BC¹⁰⁺ at a bond length of 0.6: a short moment bootstrap, with its complete proof

An electron moves around two fixed nuclei on the z axis: A, of charge 6, at z = −0.3, and B, of charge 5, at z = 0.3. Its distances are a from A and b from B. E is the ground-state energy. In atomic units, without the constant Coulomb energy between A and B,
  H = −∇²/2 + V, with V = −6/a − 5/b.
A large variational calculation gives a computed E, which guides the searches but is not used in the proofs. The task is to bound E from both sides without a basis set, by a proof that can be checked by hand.

Use the prolate spheroidal coordinates λ = 5(a + b)/3 and μ = 5(a − b)/3, and let p = λ² − μ², so that λ ≥ 1, −1 ≤ μ ≤ 1 and V = 10μ/(3p) − 110λ/(3p). The lowest state is unique and has no nodes, so it is a function of λ and μ. With Δ = ∇²,
  |∇λ|² = 100(λ² − 1)/(9p), |∇μ|² = 100(1 − μ²)/(9p), ∇λ·∇μ = 0, Δλ = 200λ/(9p), Δμ = −200μ/(9p).

Let ψ be the lowest state, ⟨X⟩ the mean of X with weight |ψ|², and g = ∇ ln ψ. For any function f, ⟨f(H − E)⟩ = 0, which after integrating by parts reads
  ⟨f|g|²/2 + f(V − E) − Δf/4⟩ = 0.
For any vector field Y, integrating by parts gives
  ⟨Y·g + div Y/2⟩ = 0,
where div(h∇v) = ∇h·∇v + hΔv. Here Y and ∇f must stay bounded near the charges, have no jumps, and grow at most like a power, so that no boundary term is left. The bootstrap keeps a few of these identities, forgets that they come from a wave function, and allows any probability distribution of the configuration and of g that satisfies them. The bound is the lowest energy of any allowed distribution. An identity that this distribution already satisfies can't improve it alone. One that it violates may not either, if other distributions tie with it. To prove a bound, add the identities with multipliers, so that f and Y become sums. Completing the square in g gives
  ⟨f(V − E) − Δf/4 + div Y/2 − |Y|²/(2f)⟩ ≤ 0, provided that f ≥ 0.
So if the function in these brackets is nowhere negative with E₀ in place of E, then (E − E₀)⟨f⟩ ≥ 0, and E ≥ E₀. “Proved” means that this was verified rigorously for all configurations by Bernstein subdivision. Proved bounds are rounded outwards, the window comes from the printed bounds, and its percentage is rounded up. Limits are for ε → 0⁺, and a vanishing probability can still add to a mean that is large there. The distributions are rounded, so they meet even the kept identities only to within about 3% of their terms.

Each round scans a list of 18 simple identities for single additions, taking each f with its matching Y. It also looks for groups, by adding all the identities up to some degree and, if they gain, dropping the least useful in turn. It sets aside additions that gain too little, are numerically doubtful, or would bring more than 6 new identities or 9 in all. Of the rest it keeps the one with the largest estimate of ln(old gap/new gap)/(n + 1), even if another has a better bound. Here n is the number of identities added, and the gap is to the computed E. Any other additions shown are picked afterwards, and only if their bounds are worse and don't nearly tie. The tests on the distributions also come afterwards, and play no part in the choice.

Start with (1) and (2):
  (1) f = 1: ⟨|g|²⟩/2 + 10⟨μ/p⟩/3 − 110⟨λ/p⟩/3 − E = 0.
  (2) Y = ∇λ: ⟨∇λ·g⟩ + 100⟨λ/p⟩/9 = 0.
With f = 1 and Y = 3.6∇λ, E ≥ −72 is proved.
The allowed distribution with the lowest energy is about this one (computed), which no wave function has:
  probability 1 at λ = 1/ε + 1, μ = 0 (far away, in the midplane), with g = −3.6∇λ
  probability 7.2ε at λ = 1, μ = ε − 1 (at A), with g = −3.6∇λ

Round 1. Some of the candidate identities, tested on this distribution with E = −72:
  (3) Y = ∇μ: ⟨∇μ·g⟩ − 100⟨μ/p⟩/9 = 0.
    Here the left side is 0 + 40.0 ≈ 40.0.
  (4) f = λ: ⟨λ|g|²⟩/2 − 50⟨λ/p⟩/9 − 110⟨λ²/p⟩/3 + 10⟨λμ/p⟩/3 − E⟨λ⟩ = 0.
    Here the left side tends to +∞.
  (5) Y = λ∇λ: ⟨λ∇λ·g⟩ + 50⟨λ²/p⟩/3 − 50⟨1/p⟩/9 = 0.
    Here the left side tends to −∞.
  (6) Y = μ∇μ: ⟨μ∇μ·g⟩ + 50⟨1/p⟩/9 − 50⟨μ²/p⟩/3 = 0.
    Here the left side is 0 + 20.0 − 60.0 ≈ −40.0.
Adding identities to those kept so far would give (computed):
  (3): E ≥ −60
  (4) and (5): E ≥ −71
  (6): E ≥ −30
Keep (6). The optimum is near f = 1 and Y = 2.13∇λ − 1.74μ∇μ.
The search goes on, and adds identities in two more rounds. A short proof is then sought for each round in turn, from the last back, and this is the latest round that gives one. The best bound proved along the way, by Bernstein subdivision, is E ≥ −27.74, with f = 1 − 0.25μ + 0.26μ² and Y = (2 − 0.5μ + 0.5μ²)∇λ + (0.55 − 1.553μ)∇μ.

For a short proof, settle for E₀ = −31. Try larger and larger scales for the multipliers, rounding them to whole numbers one at a time and optimizing the rest again. The shortest proof found has f = 10 and Y = 21∇λ − 17μ∇μ. Then
  Δf = 0
  div Y = −100(17 − 42λ − 51μ²)/(9p)
  |Y|² = 4900(λ² − 1)/p + 28900μ²(1 − μ²)/(9p)
  U = f(V − E₀) − Δf/4 + div Y/2 = 10(279p − 5(17 + 24λ − 6μ − 51μ²))/(9p)
No term of f is negative, so it remains to show that 2fU ≥ |Y|². Multiply by D = 9(λ² − μ²), which is positive:
  2DU = −1700 − 2400λ + 600μ + 5580λ² − 480μ²
  D|Y|² = −44100 + 44100λ² + 28900μ² − 28900μ⁴
  N = D(2fU − |Y|²) = 27100 − 24000λ + 6000μ + 11700λ² − 33700μ² + 28900μ⁴
N/(Df²) is lowest near λ = 1.1, μ = −0.8, so try simple squares, including some that are small there, along with factors that can't be negative in any configuration, and choose among them by linear programming:
  N = 278(5 − 8μ²)² + 30(11 − 10λ)² + 1205(2 − 3μ²)² + 8700(λ − 1)² + 3000(1 + μ)² + 263μ⁴
In the final forms, every term is a product of squares and of factors that are nonnegative in the allowed ranges, so N ≥ 0 everywhere, and E ≥ −31.

For an upper bound, try ψ = P exp(−S), with S = αλ and P a polynomial. With the parameters optimized (computed), a constant polynomial gives −24.77.
For one more term in it, 10 candidates are tried. The best, and a few of those that do clearly worse, would give:
  λ²: −24.78
  λ: −24.78
  λμ²: −26.23
  λμ: −25.16
  μ²: −26.30
Keep μ².
The other nine are tried for the next term, and are listed in the same way:
  λ²μ²: −26.30
  λ³: −26.31
  μ⁴: −26.33
  μ: −26.99
Keep μ.

Take S = 2λ and P = 2 + 3μ² − 2μ. By the variational principle E ≤ ⟨WP² + |∇P|²/2⟩/⟨P²⟩, where ⟨X⟩ is now the mean of X with weight exp(−2S). Here
  W = V + ΔS/2 − |∇S|²/2 = 10(20 − 13λ + 3μ − 20λ²)/(9p)
  P² = 4 − 8μ + 16μ² − 12μ³ + 9μ⁴
  |∇P|²/2 = 200(1 − 6μ + 8μ² + 6μ³ − 9μ⁴)/(9p)
The volume element is proportional to λ² − μ², with μ from −1 to 1 and λ from 1 to ∞. Every integrand is then a polynomial times exp(−kλ), and the integrals Aₙ of λⁿ exp(−kλ) obey Aₙ = A₀ + nAₙ₋₁/k.
With the exact means, ⟨P²⟩ ≈ 9.5014 and ⟨WP² + |∇P|²/2⟩ ≈ −256.30, which proves E ≤ −26.97.

Together, −31 ≤ E ≤ −26.97, a window of 4.03. The continuum starts at 0, so the state is bound, and the window is at most 15% of its binding energy.